Local energies for the transverse-field Ising model on a bow tie

The bonds ⟨ij⟩ are 1–2, 1–3, 2–3, 3–4, 3–5, 4–5. With Pauli matrices, H = Σ J ZᵢZⱼ − Σ h Xᵢ. Enclose the lowest eigenvalue E₀ for
  (a) J = −1; h = 4
  (b) J = −1; h = 1

Bounds are rounded outwards (lower ones down, upper ones up). Percentages come from the rounded numbers as printed.

(a) No off-diagonal element is positive, so by Perron–Frobenius some ground state is nonnegative and has every symmetry. Up to the site permutations (1 4 2 5) and (1 2), and flipping all spins, the amplitudes (with their weights) are ψ₁ on ↑↑↑↑↑ (2), ψ₂ on ↓↑↑↑↑ (8), ψ₃ on ↑↑↓↑↑ (2), ψ₄ on ↓↓↑↑↑ (4), ψ₅ on ↓↑↓↑↑ (8), ψ₆ on ↓↑↑↓↑ (8). The weight w counts the configurations that share an amplitude. H is symmetric for the squared norm Σ wψ², and ⟨H⟩ = Σ wψ(Hψ)/Σ wψ². On the amplitudes, H acts as
  (Hψ)₁ = −6ψ₁ − 16ψ₂ − 4ψ₃
  (Hψ)₂ = −4ψ₁ − 2ψ₂ − 4ψ₄ − 4ψ₅ − 8ψ₆
  (Hψ)₃ = −4ψ₁ + 2ψ₃ − 16ψ₅
  (Hψ)₄ = −8ψ₂ − 6ψ₄ − 8ψ₅
  (Hψ)₅ = −4ψ₂ − 4ψ₃ − 4ψ₄ + 2ψ₅ − 8ψ₆
  (Hψ)₆ = −8ψ₂ − 8ψ₅ − 2ψ₆
The row sums are −26, −22, −18, −22, −18, −18, so E₀ ≥ −26 (Gershgorin).

For any positive ψ, the lowest level is a weighted average of the entry-by-entry ratios Hψ/ψ, as the overlap of ψ with that nonnegative ground state shows. So the least ratio is a lower bound (Barta), while ⟨H⟩ is an upper bound. ψ = (5, 4, 3, 4, 3, 3) gives Hψ = (−106, −80, −62, −80, −62, −62), with ratios of about −21.2, −20, −20.67, −20, −20.67, −20.67. The least gives E₀ ≥ −106/5 = −21.2, and ⟨H⟩ = (−1060 − 2560 − 372 − 1280 − 1488 − 1488)/(50 + 128 + 18 + 64 + 72 + 72) = −2062/101 ≤ −20.4158.

ψ = (13, 10, 8, 10, 8, 8) gives Hψ = (−270, −208, −164, −204, −160, −160), with ratios of about −20.77, −20.8, −20.5, −20.4, −20, −20. The least gives E₀ ≥ −104/5 = −20.8, and ⟨H⟩ = (−7020 − 16640 − 2624 − 8160 − 10240 − 10240)/(338 + 800 + 128 + 400 + 512 + 512) ≤ −20.4178.

ψ = (68, 51, 40, 50, 39, 39) gives Hψ = (−1384, −1042, −816, −1020, −798, −798), with ratios of about −20.35, −20.43, −20.4, −20.4, −20.46, −20.46. The least gives E₀ ≥ −266/13 ≥ −20.4616, and ⟨H⟩ = (−188224 − 425136 − 65280 − 204000 − 248976 − 248976)/(9248 + 20808 + 3200 + 10000 + 12168 + 12168) ≤ −20.4253.

Hence −20.4616 ≤ E₀ ≤ −20.4253, a gap of 0.25% of the trial energy's depth below the best unsymmetrized configuration (at −6). Numerically (uncertified) E₀ ≈ −20.4255, so the lower bound has over 99% of the slack.

(b) Now
  (Hψ)₁ = −6ψ₁ − 4ψ₂ − ψ₃
  (Hψ)₂ = −ψ₁ − 2ψ₂ − ψ₄ − ψ₅ − 2ψ₆
  (Hψ)₃ = −ψ₁ + 2ψ₃ − 4ψ₅
  (Hψ)₄ = −2ψ₂ − 3ψ₄ − 2ψ₅
  (Hψ)₅ = −ψ₂ − ψ₃ − ψ₄ + 2ψ₅ − 2ψ₆
  (Hψ)₆ = −2ψ₂ − 2ψ₅ + ψ₆
The row sums are −11, −7, −3, −7, −3, −3, so E₀ ≥ −11.

ψ = (6, 2, 2, 2, 1, 1) gives Hψ = (−46, −15, −6, −12, −6, −5), with ratios of about −7.67, −7.5, −3, −6, −6, −5. The least gives E₀ ≥ −23/3 ≥ −7.6667, and ⟨H⟩ = (−552 − 240 − 24 − 96 − 48 − 40)/(72 + 32 + 8 + 16 + 8 + 8) = −125/18 ≤ −6.9444.

ψ = (11, 3, 2, 2, 1, 1) gives Hψ = (−80, −22, −11, −14, −7, −7), with ratios of about −7.27, −7.33, −5.5, −7, −7, −7. The least gives E₀ ≥ −22/3 ≥ −7.3334, and ⟨H⟩ = (−1760 − 528 − 44 − 112 − 56 − 56)/(242 + 72 + 8 + 16 + 8 + 8) = −426/59 ≤ −7.2203.

ψ = (68, 19, 10, 12, 6, 7) gives Hψ = (−494, −138, −72, −86, −43, −43), with ratios of about −7.26, −7.26, −7.2, −7.17, −7.17, −6.14. The least gives E₀ ≥ −247/34 ≥ −7.2648, and ⟨H⟩ = (−67184 − 20976 − 1440 − 4128 − 2064 − 2408)/(9248 + 2888 + 200 + 576 + 288 + 392) ≤ −7.2248.

Hence −7.2648 ≤ E₀ ≤ −7.2248, a gap of 3.3% of the trial energy's depth below the best unsymmetrized configuration (at −6). Numerically E₀ ≈ −7.2301, so the lower bound has 87% of the slack.